Eight spin-polarized electrons on Haldane's sphere at 2l = 20 with V₁ repulsion

N = 8 spin-polarized electrons share the 21 orbitals of one Landau level on a sphere, a finite shell with l = 10. That is one flux quantum below the value 2l = 3 N − 3 of Laughlin's ν = 1/3 state. With n_m the number of pairs of angular momentum 2l − m (m odd), and Haldane's pseudopotentials V_m as coefficients,
H = n₁.
Bound the ground-state energy E.

After allowing for any numerical error, bounds are rounded outwards (lower ones down, upper ones up). Gaps come from the printed numbers.

The 10 numbers n_m ≥ 0 sum to 28. Spread evenly over the pair states they give 5.20, the mean energy of all 203,490 states. The occupations 100000111100000001110 of the L_z orbitals give E ≤ 2.34. An unrestricted determinant (90 ms) gives E ≤ 1.78. The best vector in 5,744 occupation states (0.2 s) gives E ≤ 0.56. Gaps to the best upper bound are given as shares of the 4.64 gained below that mean.

Minimizing ⟨H⟩ over mean n_m, under conditions that every state obeys, bounds E from below. The rank-k density multipole has the square G_k = 8 + 2 Σ R_k(m) n_m ≥ 0, where the 6j symbol in R_k(m) = 21(−1)^m{10 10 20−m; 10 10 k} makes it a polynomial in x = (20 − m)(21 − m)/220 − 1: R₁ = x, R₂ = (660 x² + 3 x − 220)/437.
The G_k with k ≤ 10 leave the bound at the trivial 0. So does the full linear program, which leaves a gap of 12%.

For cubic O, O†O + OO† has no three-body part, so it constrains the n_m too. Its positivity for O = a†a†a† (T1: 25 blocks up to 4×4, 30 ms) leaves the bound as it is. Adding O = a†a†a (T2: 29 blocks up to 10×10, 70 ms) leaves the bound as it is. In all, 0.00 ≤ E ≤ 0.56. The lower bound doesn't even rule out a zero-energy state.

The mean n_m at each optimum, and the structure factor from all the unrounded n_m (uncertified):
m | x | spread evenly | linear program | best trial
1 | 0.73 | 5.20 | 0 | 0.56
3 | 0.39 | 4.67 | 8.53 | 8.25
5 | 0.09 | 4.13 | 6.76 | 4.70
7 | −0.17 | 3.60 | 3.07 | 3.14
9 | −0.40 | 3.07 | 0 | 3.12
11 | −0.59 | 2.53 | 0 | 2.90
13 | −0.75 | 2.00 | 7.66 | 2.35
15 | −0.86 | 1.47 | 1.98 | 1.64
17 | −0.95 | 0.93 | 0 | 0.97
19 | −0.99 | 0.40 | 0 | 0.39
G_k/8 for k = 1, …, 12, linear program: 0, 0.18, 0, 0.80, 2.63, 0.54, 1.15, 1.24, 0, 0.83, 0.42, 0.
Best trial: 0.02, 0.10, 0.36, 0.92, 1.54, 1.42, 1.03, 0.71, 0.52, 0.43, 0.42, 0.48.

With the same H and other fluxes:
2l | E ≥ | E ≤
18 | 0.64 | 1.37
19 | 0.15 | 0.96
20 | 0.00 | 0.56
21 | 0.00 | 0.01
The cusp E(19) + E(21) − 2E(20) lies between −0.97 and 0.97, which leaves its sign open.